Thermal correlation of the spin-½ anisotropic XY ferromagnet in a field on the diamond chain with cross bonds at T = 12

The infinite diamond chain with cross bonds has sites A, B and C in each cell (x). With a bare letter meaning cell 0, the bonds of type 1 are the translates of A–B, A–B(−1), A–C and A–C(−1); those of type 2 are the translates of B–C. Each site has Pauli matrices X, Y, Z, and H is the sum of −2 XᵢXⱼ − YᵢYⱼ over bonds of type 1, −XᵢXⱼ − (1/2) YᵢYⱼ over bonds of type 2 and −3 Zᵢ over sites. Bound ⟨X₁X₂⟩, where spin 1 is on A and spin 2 is on B, in any equilibrium state at temperature T = 12 that has all of H's symmetries.

Bounds are rounded outwards (lower ones down, upper ones up), unless marked "about". Gaps come from the printed numbers.

In equilibrium no local operator a can lower the free energy, which gives the energy–entropy balance ⟨a†[H,a]⟩/T ≥ ⟨a†a⟩ ln(⟨a†a⟩/⟨aa†⟩). The right side is convex, and so at least its tangent (1 + t)⟨a†a⟩ − c⟨aa†⟩ whenever c ≥ eᵗ.

Number the nearby sites 3 = B(−1), 4 = C, 5 = C(−1), 6 = A(1). Then [H, X₁] = 2iZ₁Y₂ + 2iZ₁Y₃ + 2iZ₁Y₄ + 2iZ₁Y₅ − 6iY₁ and [H, Z₁] = 4iY₁X₂ − 2iX₁Y₂ + 4iY₁X₃ − 2iX₁Y₃ + 4iY₁X₄ − 2iX₁Y₄ + 4iY₁X₅ − 2iX₁Y₅, and so on. Symmetry, with complex conjugation, reduces the averages needed below to m₁ = ⟨X₁X₂⟩, m₂ = ⟨Z₁⟩, m₃ = ⟨Y₁Y₂⟩, m₄ = ⟨Z₂⟩, m₅ = ⟨Y₂Y₄⟩, m₆ = ⟨X₂X₄⟩ and m₇ = ⟨X₁X₆⟩. Each inequality is scaled to whole numbers.

For a lower bound:
a = −iY₁ has ⟨a†a⟩ = 1, ⟨aa†⟩ = 1 and ⟨a†[H,a]⟩ = 16m₁ + 6m₂, and with t = 0, c = 1 gives 8m₁ + 3m₂ ≥ 0.
a = X₁ − iY₁ has ⟨a†a⟩ = 2 + 2m₂, ⟨aa†⟩ = 2 − 2m₂ and ⟨a†[H,a]⟩ = 12 + 16m₁ + 12m₂ + 8m₃, and with t = 1/2, c = 5/3 gives 2 + 2m₁ − 8m₂ + m₃ ≥ 0.
Added with weights 8, 3, these make 6 + 70m₁ + 3m₃ ≥ 0. As no m exceeds 1 in size, m₁ ≥ −9/70, about −0.129.

For an upper bound:
a = −iY₂ − X₁Z₂ has ⟨a†a⟩ = 2 + 2m₁, ⟨aa†⟩ = 2 − 2m₁ and ⟨a†[H,a]⟩ = 8 + 20m₁ + 6m₂ + 8m₃ + 6m₄ + m₅ + 4m₆ + 8m₇, and with t = 1, c = 11/4 gives 26 − 94m₁ + 6m₂ + 8m₃ + 6m₄ + m₅ + 4m₆ + 8m₇ ≥ 0.
As no m exceeds 1 in size, m₁ ≤ 59/94, about 0.628.

Imposing this for every a on k connected sites, at 12 equally spaced t up to ±1.1, with stationarity and positive density matrices on k + 1 sites, is a semidefinite program. Gaps are relative to a 14-site cluster's uncertified 0.17.
k | shapes of k sites | unknown averages | m₁ ≥ | m₁ ≤ | gap | time
1 | 2 | 8 | −0.097 | 1.000 | 645% | 0.1 s
2 | 2 | 37 | 0.045 | 0.373 | 193% | 0.3 s
3 | 4 | 143 | 0.113 | 0.246 | 78% | 7 s

At k = 3, the range is [−0.744, 0.826] without the balance inequalities, [0.108, 0.665] with only the negative t, [0.094, 0.249] with only the positive t, and [0.111, 0.250] with four t up to ±0.9. Leaving out stationarity gives [0.104, 0.253]. At other temperatures, with the t spaced to suit, it is [0.039, 0.047] at T = 48, [0.071, 0.103] at T = 24, [0.133, 0.540] at T = 6 and [0.123, 0.784] at T = 3.